Zero-energy scattering off a soft barrier

(a) In three dimensions H = −∇² + V (ħ²/2m = 1), with V = 2r² for r < 1 and V = 0 beyond. The regular zero-energy solution with ℓ = 1 has the radial part r(1 − a/r³) outside. Enclose a.
(b) As in (a), with V = 2r³ in place of 2r².
(c) As in (a), with V = 2r⁴ in place of 2r².

Bounds are rounded outwards (lower ones down, upper ones up). Gaps and percentages come from the rounded numbers as printed.

(a) Write that part as rf. Then f + Kf = 1, where K takes each rⁿ in Vf to ((n + 5)/3 − rⁿ⁺²)/((n + 2)(n + 5)). K is positive for the product (f, g) = (1/3)∫Vfg r⁴dr, and a = (1, (1 + K)⁻¹1). The Born terms are mₖ = (1, Kᵏ1).

m₀ = (1, 1) = 2/21. As K ≥ 0, a ≤ 2/21 < 0.09523810.

K1 = 1/6 − r⁴/14, so m₁ = (1, K1) = 1/63 − 1/231 = 8/693. Schwinger's a ≥ 2(1, g) − (g, (1 + K)g) with constant g gives a ≥ m₀²/(m₀ + m₁) = (2/21)²/(74/693) = 22/259 > 0.08494208.

m₂ = (K1, K1) = 1/378 − 1/693 + 1/4410 = 104/72765. The same step on m₀ − a = (1, K(1 + K)⁻¹1) gives a ≤ m₀ − m₁²/(m₁ + m₂) = 2/21 − (8/693)²/(944/72765) = 386/4543 < 0.08496589.

K²1 = 11/504 − r⁴/84 + r⁸/616, so m₃ = (K1, K²1) = 11/31752 − 25/116424 + 29/582120 − 1/245784 = 736/4147605. With g spanned by 1 and K1, the matrix of 1 + K is M = [[74/693, 944/72765], [944/72765, 136/84645]], and b = (m₀, m₁) gives a ≥ b·M⁻¹b = 22/259 + (−8/299145)²/(18232/596794275) = 2130/25069 > 0.08496549.

So 0.08496549 ≤ a ≤ 0.08496589, a gap of 0.00047% of a itself. Numerically (uncertified) a ≈ 0.084965496. On the same scale the lower bounds 0.08494208 and 0.08496549 miss it by 0.028% and under 0.0001%, and the upper bounds 0.09523810 and 0.08496589 by 12% and 0.00046%. The partial sums of the Born series Σ(−1)ᵏmₖ are 0.0952, 0.0837, 0.0851 and 0.0849.

(b) m₀ = (1, 1) = 1/12. As K ≥ 0, a ≤ 1/12 < 0.083333334.

K1 = 2/15 − r⁵/20, so m₁ = (1, K1) = 1/90 − 1/390 = 1/117. Schwinger's a ≥ 2(1, g) − (g, (1 + K)g) with constant g gives a ≥ m₀²/(m₀ + m₁) = (1/12)²/(43/468) = 13/172 > 0.075581395.

m₂ = (K1, K1) = 1/675 − 2/2925 + 1/10800 = 5/5616. The same step on m₀ − a = (1, K(1 + K)⁻¹1) gives a ≤ m₀ − m₁²/(m₁ + m₂) = 1/12 − (1/117)²/(53/5616) = 625/8268 < 0.075592647.

K²1 = 13/900 − r⁵/150 + r¹⁰/1300, so m₃ = (K1, K²1) = 13/81000 − 29/351000 + 17/1053000 − 1/897000 = 1/10764. With g spanned by 1 and K1, the matrix of 1 + K is M = [[43/468, 53/5616], [53/5616, 127/129168]], and b = (m₀, m₁) gives a ≥ b·M⁻¹b = 13/172 + (−1/80496)²/(925/66650688) = 909/12025 > 0.075592515.

So 0.075592515 ≤ a ≤ 0.075592647, a gap of 0.00017% of a itself. Numerically (uncertified) a ≈ 0.0755925158. On the same scale the lower bounds 0.075581395 and 0.075592515 miss it by 0.015% and under 0.0001%, and the upper bounds 0.083333334 and 0.075592647 by 10% and 0.00017%. The partial sums of the Born series Σ(−1)ᵏmₖ are 0.0833, 0.0748, 0.0757 and 0.0756.

(c) m₀ = (1, 1) = 2/27. As K ≥ 0, a ≤ 2/27 < 0.0740741.

K1 = 1/9 − r⁶/27, so m₁ = (1, K1) = 2/243 − 2/1215 = 8/1215. Schwinger's a ≥ 2(1, g) − (g, (1 + K)g) with constant g gives a ≥ m₀²/(m₀ + m₁) = (2/27)²/(98/1215) = 10/147 > 0.0680272.

m₂ = (K1, K1) = 2/2187 − 4/10935 + 2/45927 = 136/229635. The same step on m₀ − a = (1, K(1 + K)⁻¹1) gives a ≤ m₀ − m₁²/(m₁ + m₂) = 2/27 − (8/1215)²/(1648/229635) = 946/13905 < 0.0680331.

So 0.0680272 ≤ a ≤ 0.0680331, a gap of 0.0087% of a itself. Numerically (uncertified) a ≈ 0.06803303. On the same scale the lower bound misses it by 0.0086%, and the upper bounds 0.0740741 and 0.0680331 by 8.9% and 0.00010%. The partial sums of the Born series Σ(−1)ᵏmₖ are 0.0741, 0.0675 and 0.0681.